Exactly solvable pieces for the SU(3) Heisenberg model on the simple cubic lattice

SU(3) spins, each with three colours, sit on the infinite simple cubic lattice. Its 3D cell has one site (A), and A(1,0,0) is A shifted by (1,0,0) cells. Each cell's three bonds are equivalent, with J = 1: A–A(1,0,0), A–A(0,1,0), A–A(0,0,1).
H = Σ J Pᵢⱼ counts each bond once, and Pᵢⱼ swaps two sites' colours. Bound the ground-state energy per site, e.

Decimal bounds are rounded outwards (lower ones down, upper ones up). Gaps and percentages come from the printed numbers.

Let p be the mean of ⟨P⟩ over the bonds. There are 3 bonds per site, so e = 3p. An operator inequality on a small piece, averaged over its symmetry copies, constrains p in any state. Minimizing e under such constraints gives a lower bound. A piece's sites are numbered as listed. The sum C of all swaps within a set equals Σ (column − row) over the boxes of its Young diagram, which has at most three rows, and subsets' diagrams combine by the Littlewood–Richardson rule. Diagrams are given by row lengths, in the order of the C terms.

Single bonds allow −1 ≤ p ≤ 1, so e ≥ −3, with the optimum p = −1.

Stars.
(a) On the six-arm star {A, A(1,0,0), A(−1,0,0), A(0,1,0), A(0,−1,0), A(0,0,1), A(0,0,−1)}, P₁₂+P₁₃+P₁₄+P₁₅+P₁₆+P₁₇ = C(1…7) − C(2…7) has minimum −2, at [3,3,1] [3,3] (C = 1, 3), [4,2,1] [4,2] (C = 3, 5) and [5,1,1] [5,1] (C = 7, 9), and next −1. Its six bonds give 6p ≥ −2, which the last optimum's −6 violates.
By (a), e = (1/2)(6p) ≥ −1, now at p = −1/3.

Complete multipartite pieces.
(b) On the square {A, A(1,1,0), A(1,0,0), A(0,1,0)} (opposite corners first), P₁₃+P₁₄+P₂₃+P₂₄ = C(1…4) − C(3,4) − C(1,2) has minimum −2, at [2,1,1] [2] [1,1] (C = −2, 1, −1) and [2,2] [2] [2] (C = 0, 1, 1), up to swapping like groups of sites, and next 0, for example at [2,1,1] [1,1] [1,1] (C = −2, −1, −1). Its four bonds give 4p ≥ −2, which the last optimum's −4/3 satisfies.
They gain nothing, as p = −1/3 still satisfies the one inequality kept for these pieces.

Trial states give upper bounds.
A group of n sites, antisymmetrized in n colours, has P = −1 inside. Between groups of n and m sites with s colours in common, ⟨P⟩ = s/(nm).
Colour {A, A(0,1,0)} with 1,2 and {A(0,0,1)} with 3, and repeat by (1,1,−1), (1,0,1) and (0,1,1). Then p = (−1 + 6 × 0 + 2 × 1/2)/9 = 0, so e ≤ 0.
Colour {A, A(−1,0,0), A(0,0,−1)} with 1,2,3, and repeat by (1,1,−1), (1,0,1) and (0,1,1). Then p = (2 × (−1) + 7 × 1/3)/9 = 1/27, so e ≤ 1/9 < 0.1112.
Random colours have e = 1, and the first state gains 1 on that.

Each row keeps the pieces above it, except in the last column. Gaps run from the exact fractions above to the 0 of the first state, relative to that gain.
pieces added | inequalities kept for these pieces (the strongest for each left side) | e ≥ | gap | e ≥ from these and single bonds
single bonds | 2 | −3.0000 | 300% | −3.0000
stars | 1 | −1.0000 | 100% | −1.0000
complete multipartite pieces | 1 | −1.0000 | 100% | −1.5000
The last column also rests on:
  for complete multipartite pieces, e = (3/4)(4p) ≥ −3/2

So −1.0000 ≤ e ≤ 0.0000.

With unweighted pieces alone, the bound depends on the number of colours as follows:
colours | inequalities that decide | e ≥
2 | 6p ≥ −1 (six-arm star) | −1/2
3 | 6p ≥ −2 (six-arm star) | −1
4 | 6p ≥ −3 (six-arm star) | −3/2
5 | 6p ≥ −4 (six-arm star) | −2
6 | 6p ≥ −5 (six-arm star) | −5/2
8 | p ≥ −1 (bond) | −3